Sharing the kinetic energy among the terms of the potential −1/√r + 2√r + r

In the continuum in three dimensions, H = −∇² + V(r) (ħ = 1, mass ½), with V(r) = −1/√r + 2√r + r. Bound the lowest level E for ℓ = 0, ℓ = 2 and ℓ = 4 by splitting H into three one-term problems. Errors, in brackets, are relative to the kinetic energy.

Bounds are rounded outwards (lower ones down, upper ones up), and the scaled levels ε are rounded down. Errors come from the printed numbers.

Give each term a share x of T = −∇². The lowest level of a sum is at least the sum of the lowest levels, which by scaling are ε/x^(1/3) for −1/√r, 2^(4/5) x^(1/5) ε for 2√r and x^(1/3) ε for r. Each ε is the level for coefficients of unit size. It depends on λ, where the centrifugal term is (λ² − ¼)/r². Validated node counts bound ε from below. The best shares make ⟨T⟩ equal in the pieces' own ground states. Next, λ²/r² can have its own shares y, so that a piece's kinetic part is proportional to x(−d²/dr² − 1/(4r²)) + yλ²/r², and its own λ is λ√(y/x). The best y make the pieces agree on ⟨1/r²⟩ too. Moments are uncertified, as is a piece's slack, which is its energy in the true state minus its lowest level. Errors are measured from the middle of the true level's interval.

For ℓ = 0, λ = 0.5, and the true level has 3.642625 < E < 3.642626, ⟨T⟩ ≈ 1.37 and ⟨1/r²⟩ ≈ 2.10. With ε = −0.438042, 1.83339 and 2.3381, equal shares give −0.6318 + 2.5624 + 1.6211, or E ≥ 3.551 (6.7%), and ⟨T⟩ ≈ 0.632, 1.54 and 1.62. Shares 0.186, 0.385 and 0.429 give −0.76738 + 2.63737 + 1.76339, or E ≥ 3.6333 (0.68%), with ⟨T⟩ ≈ 1.38, 1.37 and 1.37, and ⟨1/r²⟩ ≈ 2.44, 2.08 and 1.98. With both kinds of share:
term | x | y | own λ | ε | level | ⟨1/r²⟩ | share of slack
−1/√r | 0.15 | 0.244 | 0.63770 | −0.405639 | −0.76344 | 2.10 | 72%
2√r | 0.39 | 0.378 | 0.49225 | 1.82906 | 2.63794 | 2.10 | 1%
r | 0.46 | 0.378 | 0.45325 | 2.28523 | 1.76407 | 2.11 | 27%
This sums to E ≥ 3.6385 (0.30%), so y removes 56% of the error. The radial function exp(−½(r/b)²) has ⟨H⟩ ≈ 1.5/b² − 1.02277/√b + 2.0741√b + 1.12838b. At b = 1.05 that is 1.3605 − 0.9981 + 2.1253 + 1.1848, so E ≤ 3.673 (2.2%). The radial function exp(−½(r/b)^1.6) has ⟨H⟩ ≈ 0.977966/b² − 0.933293/√b + 2.295633√b + 1.394248b. At b = 0.845 that is 1.369652 − 1.015289 + 2.110235 + 1.178140, so E ≤ 3.64274 (0.0084%).

For ℓ = 2, λ = 2.5, and the true level has 6.763120 < E < 6.763121, ⟨T⟩ ≈ 2.09 and ⟨1/r²⟩ ≈ 0.251. With ε = −0.221506, 2.65756 and 4.24818, equal shares give −0.319 + 3.714 + 2.946, or E ≥ 6.34 (20%), and ⟨T⟩ ≈ 0.319, 2.23 and 2.95. Shares 0.0815, 0.361 and 0.5575 give −0.51090 + 3.77406 + 3.49637, or E ≥ 6.7595 (0.17%), with ⟨T⟩ ≈ 2.09, 2.09 and 2.09, and ⟨1/r²⟩ ≈ 0.268, 0.253 and 0.248. With both kinds of share:
term | x | y | own λ | ε | level | ⟨1/r²⟩
−1/√r | 0.051 | 0.0912 | 3.3431 | −0.188834 | −0.509202 | 0.251
2√r | 0.34 | 0.367 | 2.5974 | 2.68865 | 3.772715 | 0.252
r | 0.609 | 0.5418 | 2.3580 | 4.12818 | 3.499165 | 0.251
This sums to E ≥ 6.76267 (0.022%), so y removes 88% of the error. The radial function r² exp(−½(r/b)^1.6) has ⟨H⟩ ≈ 1.895824113/b² − 0.662805772/√b + 3.09414569√b + 2.44969275b. At b = 0.952 that is 2.09181921 − 0.67930969 + 3.01897303 + 2.33210750, so E ≤ 6.76360 (0.023%).

For ℓ = 4, λ = 4.5, and the true level has 8.992252 < E < 8.992253, ⟨T⟩ ≈ 2.68 and ⟨1/r²⟩ ≈ 0.112. With ε = −0.159171, 3.21233 and 5.79442, equal shares give −0.230 + 4.490 + 4.018, or E ≥ 8.27 (27%), and ⟨T⟩ ≈ 0.230, 2.69 and 4.02. Shares 0.0528, 0.335 and 0.6122 give −0.42428 + 4.49421 + 4.92011, or E ≥ 8.9900 (0.084%), with ⟨T⟩ ≈ 2.68, 2.68 and 2.68, and ⟨1/r²⟩ ≈ 0.116, 0.113 and 0.111. With both kinds of share:
term | x | y | own λ | ε | level | ⟨1/r²⟩
−1/√r | 0.031 | 0.0567 | 6.0859 | −0.132947 | −0.423212 | 0.112
2√r | 0.31 | 0.34 | 4.7127 | 3.26333 | 4.495286 | 0.112
r | 0.659 | 0.6033 | 4.3056 | 5.65377 | 4.920017 | 0.112
This sums to E ≥ 8.99209 (0.0061%), so y removes 93% of the error. The radial function r⁴ exp(−½(r/b)^1.7) has ⟨H⟩ ≈ 3.325681/b² − 0.5953914/√b + 3.408064√b + 2.944027b. At b = 1.11 that is 2.699197 − 0.565121 + 3.590618 + 3.267870, so E ≤ 8.99257 (0.012%).